A moment hierarchy for spins 1 on a polyhedron of 6 triangles and 12 quadrilaterals

All 17 sites have spin s = 1. H = Σ J Sᵢ·Sⱼ over 33 bonds:
J = 1 on the path 1–2–…–17, 1–4, 1–7, 2–6, 3–5, 4–7, 4–10, 5–7, 5–9, 8–10, 8–17, 9–13, 11–13, 11–16, 11–17, 12–15, 13–17, 14–17
It has 1.3×10⁸ states and 12 site symmetries. Enclose its ground-state energy E₀.

Bounds are rounded outwards (lower ones down, upper ones up). Gaps and percentages come from the printed bounds.

Luttinger–Tisza. As a matrix, J + diag(μ) ⪰ 0 for μ = 2.08 on {1,3,6,12,14,16}, 2.71 on {2,15}, 2.58 on {4,5,7,11,13,17} and 2.84 on {8,9,10}. Then H + ½Σ μSᵢ² is a sum of squares, and E₀ ≥ −½Σ μ s(s+1) = −½(6×2.08×2 + 2×2.71×2 + 6×2.58×2 + 3×2.84×2) ≥ −41.900. With s² instead, unentangled states have ⟨H⟩ ≥ −20.950.

Or split H into solvable pieces and their symmetry images, and add up the minima. S(A) sums the spins on the sites A:
  S₂·S(1,3,6) ≥ −1×(3 + 1) = −4; likewise S₁₅·S(12,14,16)
  0.5 S₈·S(7,9,17) ≥ −0.5×1×(3 + 1) = −2 [6 images]
  0.5 S(1,4,7)² ≥ 0; likewise S(3,4,5)², S(5,6,7)², S(11,12,13)², S(11,16,17)² and S(13,14,17)²
Pairs in several pieces get their full J: 2×0.5 = 1 on 4–10, 8–9 (and pairs equivalent by symmetry). Subtract the squares' s(s+1) terms, 9×2 = 18. So E₀ ≥ −2×4 − 6×2 − 18 = −38. Luttinger–Tisza's optimum would make S₂·S(1,3,6) ≈ −5.4, below its minimum.

From above, couple spins of sizes a and b to c (a ⊗ b → c), step by step. In a coupled state Sᵢ acts as gᵢS(A) (projection theorem), with g = 1 at first. Joining A to B adds the energy K times the product S(A)·S(B), where K = Σ J gᵢgⱼ over the bonds between them:
  Align S(1,3,6) to 3: g = 1/3.
  Align S(4,8,11) to 3: g = 1/3.
  Align S(7,10,17) to 3: g = 1/3.
  Align S(12,14,16) to 3: g = 1/3.
  S(1,3,6) with S₂, 3 ⊗ 1 → 2: product (6 − 12 − 2)/2 = −4, K = 3×1×(1/3) = 1, energy −4; g scales by (12 − 4)/6 = 4/3 and −1/3.
  S(12,14,16) with S₁₅, 3 ⊗ 1 → 2: product (6 − 12 − 2)/2 = −4, K = 3×1×(1/3) = 1, energy −4; g scales by (12 − 4)/6 = 4/3 and −1/3.
  S₉ with S(12,14,15,16), 1 ⊗ 2 → 3: product (12 − 2 − 6)/2 = 2, K = 0, energy 0; g scales by (2 + 2)/12 = 1/3 and 2/3.
  S(4,8,11) with S(7,10,17), 3 ⊗ 3 → 1: product (2 − 12 − 12)/2 = −11, K = 7×1×(1/3)×(1/3) = 7/9, energy −77/9; g scales by 1/2 and 1/2.
  S(9,12,14,15,16) with S₁₃, 3 ⊗ 1 → 2: product (6 − 12 − 2)/2 = −4, K = 1×(1/3) + 2×1×(8/27) = 25/27, energy −100/27; g scales by (12 − 4)/6 = 4/3 and −1/3.
  S(4,7,8,10,11,17) with S₅, 1 ⊗ 1 → 2: product (6 − 2 − 2)/2 = 1, K = 2×1×(1/6) = 1/3, energy 1/3; g scales by 1/2 and 1/2.
  S(1,2,3,6) with S(9,12…16), 2 ⊗ 2 → 4: product (20 − 6 − 6)/2 = 4, K = 0, energy 0; g scales by 1/2 and 1/2.
  S(1,2,3,6,9,12…16) with S(4,5,7,8,10,11,17), 4 ⊗ 2 → 2: product (6 − 20 − 6)/2 = −10, K = 6×1×(1/12)×(2/9) + 3×1×(2/9)×(1/2) + 4×1×(1/12)×(16/81) + 2×1×(−1/6)×(1/12) = 469/972, energy −2345/486.
So E₀ ≤ −2×4 − 77/9 − 100/27 + 1/3 − 2345/486 < −24.751, with S = 2.

Matrix-product states of spin 1 keeping 10, 30, 100 and 300 multiplets (11 s) certify E₀ ≤ −27.747, −28.169, −28.214 and −28.215. From below, minimize ⟨H⟩ over moments that obey ⟨O†O⟩ ≥ 0 for O in a growing span of operators, and two commutator conditions that any ground state meets. Quadratics are Sᵢ·Sⱼ, Sᵢ×Sⱼ and the symmetric traceless tensors SᵢᵃSⱼᵇ (also with i = j). Gaps are relative to the best trial energy, −28.215:
  the identity and the 17 spins, which is Luttinger–Tisza with the best μ (21 moments, <0.1 s): E₀ ≥ −41.777, gap 48%
  + quadratics on the 33 bonds (229 moments, 0.2 s): E₀ ≥ −30.275, gap 7.3%
  + quadratics on 78 pairs within distance 2 (662 moments, 0.9 s): E₀ ≥ −29.761, gap 5.5%
  + quadratics on all 136 pairs (934 moments, 2 s): E₀ ≥ −29.637, gap 5.0%
  + ⟨[H, Sᵢ·Sⱼ×Sₖ]⟩ = 0 (934 moments, 2 s): E₀ ≥ −29.572, gap 4.8%
  + ⟨[O†, [H, O]]⟩ ≥ 0 (934 moments, 7 s): E₀ ≥ −29.386, gap 4.2%
  + Sᵢ(Sⱼ·Sₖ) and Sᵢ·Sⱼ×Sₖ on connected sites (4788 moments, 60 s): E₀ ≥ −28.636, gap 1.5%
So −1.6845 ≤ E₀/17 ≤ −1.6597. Entanglement gains at least −20.95 + 28.215 = 7.265, and the enclosure's width, 0.421, is 5.8% of that.

The quadratics gain 12.14 in reaching −29.637. That bound falls to −30.669 (9% of the gain lost) without Sᵢ·Sⱼ, falls to −35.747 (50% of the gain lost) without Sᵢ×Sⱼ and falls to −29.682 (under 1% of the gain lost) without the tensors.

Uncertified mean ⟨Sᵢ·Sⱼ⟩ in the last relaxation (trial state in brackets), for 63 of the 136 pairs:
  distance 1: −1.225 (−1.236) on 6 pairs like 1–2, −0.898 (−0.884) on 12 pairs like 1–4, −0.218 (−0.175) on 6 pairs like 4–5, −1.229 (−1.241) on 6 pairs like 4–10, −0.609 (−0.563) on 3 pairs like 8–9
  distance 2: 0.703 (0.749) on 6 pairs like 1–3, −0.047 (−0.137) on 6 pairs like 1–5
  distance 3: −0.247 (−0.131) on 6 pairs like 1–9
  distance 4: 0.207 (0.301) on 6 pairs like 1–12
  distance 5: −0.259 (−0.318) on 6 pairs like 1–15
The pieces' gap of 35% arises as the trial state's unrounded correlations give S₂·S(1,3,6) ≈ −3.71 against −4, 0.5 S₈·S(7,9,17) ≈ −1.52 against −2 and 0.5 S(1,4,7)² ≈ 1.1 against 0.

With ⟨H⟩ at most the trial energy, quadratics and commutators certify that in any ground state ⟨Sᵢ·Sⱼ⟩, averaged over the 6 pairs like 4–5, is in [−0.646, 0.276], which leaves its sign open. Likewise S(S+1) ≤ 10.5, so the total spin is at most 2.